Contact wells on a line

(a) A particle on the line has H = −d²/dx² − Σgᵢδ(x − xᵢ) (ħ²/2m = 1), with g = (1/2, 2, 1/2, 1, −3) at the points 0, 2, 3, 4, 6. Enclose the lowest energy E₀.
(b) As in (a), with g = (1/2, 2, 1, 1, −3).
(c) As in (a), with g = (1/2, 2, 2, 1, −3).

Bounds are rounded outwards (lower ones down, upper ones up). Gaps and percentages come from the rounded numbers as printed.

(a) At fixed values v on the wells, the least ∫(ψ′² + κ²ψ²) is κv·Mv. A stretch of length L adds coth κL to M's diagonal at both ends and −1/sinh κL between them, and a half-line adds 1. So E₀ ≥ −κ² exactly when κM − diag g ≥ 0, and as no off-diagonal entry is positive it is enough that κ(Mv)ᵢ ≥ gᵢvᵢ for one positive v. Rational e^κ makes M rational.

κ = ln 4 gives (coth, 1/sinh) = (17/15, 8/15) for L = 1 and (257/255, 32/255) for L = 2. With v = (1, 1, 1, 1, 1),
  (32/17) ln 4 ≥ 1/2, as (Mv)₁ = 512/255 − 32/255 = 32/17
  (126/85) ln 4 ≥ 2, as (Mv)₂ = −32/255 + 182/85 − 8/15 = 126/85
  (6/5) ln 4 ≥ 1/2, as (Mv)₃ = −8/15 + 34/15 − 8/15 = 6/5
  (126/85) ln 4 ≥ 1, as (Mv)₄ = −8/15 + 182/85 − 32/255 = 126/85
  (32/17) ln 4 ≥ −3, as (Mv)₅ = −32/255 + 512/255 = 32/17
so E₀ ≥ −ln²4 > −1.922.

κ = ln 3 gives (coth, 1/sinh) = (5/4, 3/4) for L = 1 and (41/40, 9/40) for L = 2. With v = (1, 6, 3, 2, 1),
  (27/40) ln 3 ≥ 1/2, as (Mv)₁ = 81/40 − 27/20 = 27/40
  (447/40) ln 3 ≥ 12, as (Mv)₂ = −9/40 + 273/20 − 9/4 = 447/40
  (3/2) ln 3 ≥ 3/2, as (Mv)₃ = −9/2 + 15/2 − 3/2 = 3/2
  (83/40) ln 3 ≥ 2, as (Mv)₄ = −9/4 + 91/20 − 9/40 = 83/40
  (63/40) ln 3 ≥ −3, as (Mv)₅ = −9/20 + 81/40 = 63/40
so E₀ ≥ −ln²3 > −1.207.

κ = ln(11/4) gives (coth, 1/sinh) = (137/105, 88/105) for L = 1 and (14897/14385, 3872/14385) for L = 2. Then v = (0, 2, 1, 1, 0) has Mv = (−7744/14385, 55276/14385, 2/21, 4322/2877, −3872/14385), and κv·Mv = (110552/14385 + 2/21 + 4322/2877) ln(11/4) < 8 + 1/2 + 1 = Σgv². So E₀ ≤ −ln²(11/4) < −1.023.

So −1.207 ≤ E₀ ≤ −1.023, a gap of 16% of |E₀|. Numerically (uncertified) E₀ ≈ −1.1302. On the same scale the lower bounds −1.922 and −1.207 miss it by 70% and 6.8%, and the upper by 9.5%.

(b) κ = ln 4 gives (coth, 1/sinh) = (17/15, 8/15) for L = 1 and (257/255, 32/255) for L = 2. With v = (1, 1, 1, 1, 1),
  (32/17) ln 4 ≥ 1/2, as (Mv)₁ = 512/255 − 32/255 = 32/17
  (126/85) ln 4 ≥ 2, as (Mv)₂ = −32/255 + 182/85 − 8/15 = 126/85
  (6/5) ln 4 ≥ 1, as (Mv)₃ = −8/15 + 34/15 − 8/15 = 6/5
  (126/85) ln 4 ≥ 1, as (Mv)₄ = −8/15 + 182/85 − 32/255 = 126/85
  (32/17) ln 4 ≥ −3, as (Mv)₅ = −32/255 + 512/255 = 32/17
so E₀ ≥ −ln²4 > −1.922.

κ = ln(10/3) gives (coth, 1/sinh) = (109/91, 60/91) for L = 1 and (10081/9919, 1800/9919) for L = 2. With v = (1, 4, 3, 2, 1),
  (12800/9919) ln(10/3) ≥ 1/2, as (Mv)₁ = 20000/9919 − 7200/9919 = 12800/9919
  (66428/9919) ln(10/3) ≥ 8, as (Mv)₂ = −1800/9919 + 87848/9919 − 180/91 = 66428/9919
  (42/13) ln(10/3) ≥ 3, as (Mv)₃ = −240/91 + 654/91 − 120/91 = 42/13
  (22504/9919) ln(10/3) ≥ 2, as (Mv)₄ = −180/91 + 43924/9919 − 1800/9919 = 22504/9919
  (16400/9919) ln(10/3) ≥ −3, as (Mv)₅ = −3600/9919 + 20000/9919 = 16400/9919
so E₀ ≥ −ln²(10/3) > −1.450.

κ = ln 3 gives (coth, 1/sinh) = (5/4, 3/4) for L = 1 and (41/40, 9/40) for L = 2. Then v = (0, 3, 2, 1, 0) has Mv = (−27/40, 213/40, 2, 31/40, −9/40), and κv·Mv = (639/40 + 4 + 31/40) ln 3 < 18 + 4 + 1 = Σgv². So E₀ ≤ −ln²3 < −1.206.

So −1.450 ≤ E₀ ≤ −1.206, a gap of 19% of |E₀|. Numerically (uncertified) E₀ ≈ −1.2559. On the same scale the lower bounds −1.922 and −1.450 miss it by 53% and 15%, and the upper by 4.0%.

(c) κ = ln 5 gives (coth, 1/sinh) = (13/12, 5/12) for L = 1 and (313/312, 25/312) for L = 2. With v = (1, 1, 1, 1, 1),
  (25/13) ln 5 ≥ 1/2, as (Mv)₁ = 625/312 − 25/312 = 25/13
  (62/39) ln 5 ≥ 2, as (Mv)₂ = −25/312 + 217/104 − 5/12 = 62/39
  (4/3) ln 5 ≥ 2, as (Mv)₃ = −5/12 + 13/6 − 5/12 = 4/3
  (62/39) ln 5 ≥ 1, as (Mv)₄ = −5/12 + 217/104 − 25/312 = 62/39
  (25/13) ln 5 ≥ −3, as (Mv)₅ = −25/312 + 625/312 = 25/13
so E₀ ≥ −ln²5 > −2.591.

κ = ln 4 gives (coth, 1/sinh) = (17/15, 8/15) for L = 1 and (257/255, 32/255) for L = 2. With v = (1, 2, 2, 1, 1),
  (448/255) ln 4 ≥ 1/2, as (Mv)₁ = 512/255 − 64/255 = 448/255
  (788/255) ln 4 ≥ 4, as (Mv)₂ = −32/255 + 364/85 − 16/15 = 788/255
  (44/15) ln 4 ≥ 4, as (Mv)₃ = −16/15 + 68/15 − 8/15 = 44/15
  (242/255) ln 4 ≥ 1, as (Mv)₄ = −16/15 + 182/85 − 32/255 = 242/255
  (32/17) ln 4 ≥ −3, as (Mv)₅ = −32/255 + 512/255 = 32/17
so E₀ ≥ −ln²4 > −1.922.

κ = ln(11/3) gives (coth, 1/sinh) = (65/56, 33/56) for L = 1 and (7361/7280, 1089/7280) for L = 2. Then v = (0, 2, 2, 1, 0) has Mv = (−1089/3640, 11521/3640, 23/8, 1033/1040, −1089/7280), and κv·Mv = (11521/1820 + 23/4 + 1033/1040) ln(11/3) < 8 + 8 + 1 = Σgv². So E₀ ≤ −ln²(11/3) < −1.688.

So −1.922 ≤ E₀ ≤ −1.688, a gap of 14% of |E₀|. Numerically (uncertified) E₀ ≈ −1.7112. On the same scale the lower bounds −2.591 and −1.922 miss it by 51% and 12%, and the upper by 1.4%.